Adsorbed layer on the centred rectangular lattice, with a hard core, V₂ and V₃

The infinite centred rectangular lattice consists of the integer points (x, y) with x + y even, with metric R² = x² + 2y². Each site has an occupation n = 0 or 1, and H = Σ V nᵢnⱼ, counting each pair once, with couplings labelled by symmetry class. No two particles may form a pair of class 1. The particles model adatoms on the long-bridge sites of a bcc(110) face, ignoring any lower symmetry of the substrate.

class | R² | example | pairs per site
1 | 3 | (0,0) to (1,1) | 2
2 | 4 | (0,0) to (2,0) | 1
3 | 8 | (0,0) to (0,2) | 1

Bound the least energy per site E₀ at each coverage θ from 0 to close packing, for (V₂, V₃) = (−5, 1), (3, −1), (10, 7) and (1, 1).

With spatial averages θ = ⟨n⟩ and P = ⟨nᵢnⱼ⟩, the energy per site is E = V₂P₂ + V₃P₃. An inequality that holds in every state of a small cluster can be averaged over all the cluster's symmetry images. That makes it a linear constraint on these moments in any configuration, periodic or not. Below, a, b, c, … are the values on a cluster's sites, in order, and brackets give the classes of their pairs. Coexisting domains of two structures attain the chord between their points (θ, E). Kanamori's method proves a chord to be E₀ by writing E minus the chord as a sum of nonnegative terms.

For (−5, 1), E = −5P₂ + P₃. A search of periodic cells suggests these structures, with moments (θ, P₂, P₃):
I: the empty lattice; (0, 0, 0); E = 0
II: particles only where y ≡ 0 mod 3 (3-site cell); (1/3, 1/3, 0); E = −5/3
III: particles only where x ≡ 0 mod 2 (2-site cell); (1/2, 1/2, 1/2); E = −2

On the pair a (0,0), b (2,0) [in class 2], L₁ = ⟨b(1−a)⟩ = θ − P₂ ≥ 0.
Chord I–II is exact, as E + 5θ = 5L₁ + P₃ ≥ 0.
On the triangle a (0,0), b (1,1), c (0,2) [ab, bc excluded; ac in class 3], the integer N = a+b+c has ⟨N⟩ = 3θ and ⟨N²⟩ = 3θ + 2P₃, so (N−1)(N−2) ≥ 0 gives L₂ = 1 − 3θ + P₃ ≥ 0.
Chord II–III is exact, as E − (−2θ − 1) = 5L₁ + L₂ ≥ 0.
On (0,0), (0,2) [in class 3], L₃ = ⟨b(1−a)⟩ = θ − P₃ ≥ 0.
Also 1/2 − θ = (1/2)L₂ + (1/2)L₃, so III is close-packed.

So at chemical potential μ the ground state has θ = 1/3 for −5 < μ < −2. A linear program at fixed θ also bounds E₀, starting from the range that the one-site moment leaves each term alone (Fréchet's inequalities). The table gives its bound at the θ of II and III as larger clusters are admitted, and the worst gap there, relative to |E| = 2 of III.

θ | 1/3 | 1/2 | gap
each term alone (Fréchet) | −5/3 | −5/2 | 25%
plus L on ≤ 3 sites | −5/3 | −2 | 0

For (3, −1), E = 3P₂ − P₃. The candidates are:
I: θ = 0, E = 0
IV: particles only where x ≡ 0 mod 3 (3-site cell); (1/3, 0, 1/3); E = −1/3
III: θ = 1/2, E = 1

Chord I–IV is exact, as E + θ = L₃ + 3P₂ ≥ 0.
On (0,0), (2,0), (1,1) [ac, bc excluded; ab in 2], (a+b+c−1)(a+b+c−2) ≥ 0 gives L₄ = 1 − 3θ + P₂ ≥ 0.
Chord IV–III is exact, as E − (8θ − 3) = L₃ + 3L₄ ≥ 0.
So θ = 1/3 for −1 < μ < 8. At θ = 1/2 the linear program's bound, with Fréchet's inequalities always kept, drops from 1 to −1/2 without L₄. No other single L matters there.

For (10, 7), E = 10P₂ + 7P₃. The candidates are:
I: θ = 0, E = 0
V: particles only at (0,0), with periods (2,2), (2,−2) (4-site cell); (1/4, 0, 0); E = 0
IV: θ = 1/3, E = 7/3
III: θ = 1/2, E = 17/2

Chord I–V is exact, as E = 10P₂ + 7P₃ ≥ 0.
On the rhombus a (1,−1), b (0,0), c (2,0), d (1,1) [ab, ac, bd, cd excluded; bc in 2; ad in 3], N = a+b+c+d has ⟨N⟩ = 4θ and ⟨N²⟩ = 4θ + 2P₂ + 2P₃, so (N−1)(N−2) ≥ 0 gives L₅ = 1 − 4θ + P₂ + P₃ ≥ 0.
Chord V–IV is exact, as E − (28θ − 7) = 7L₅ + 3P₂ ≥ 0.
Chord IV–III is exact, as E − (37θ − 10) = 3L₄ + 7L₅ ≥ 0.
So θ = 1/4 for 0 < μ < 28 and θ = 1/3 for 28 < μ < 37.

For (1, 1), E = P₂ + P₃. The candidates are:
I: θ = 0, E = 0
V: θ = 1/4, E = 0
III: θ = 1/2, E = 1

Chord I–V is exact, as E = P₂ + P₃ ≥ 0.
Chord V–III is exact, as E − (4θ − 1) = L₅ ≥ 0.
So θ = 1/4 for 0 < μ < 4.

The searches whose results were kept took under 0.01 s, with candidate clusters and inequalities already listed.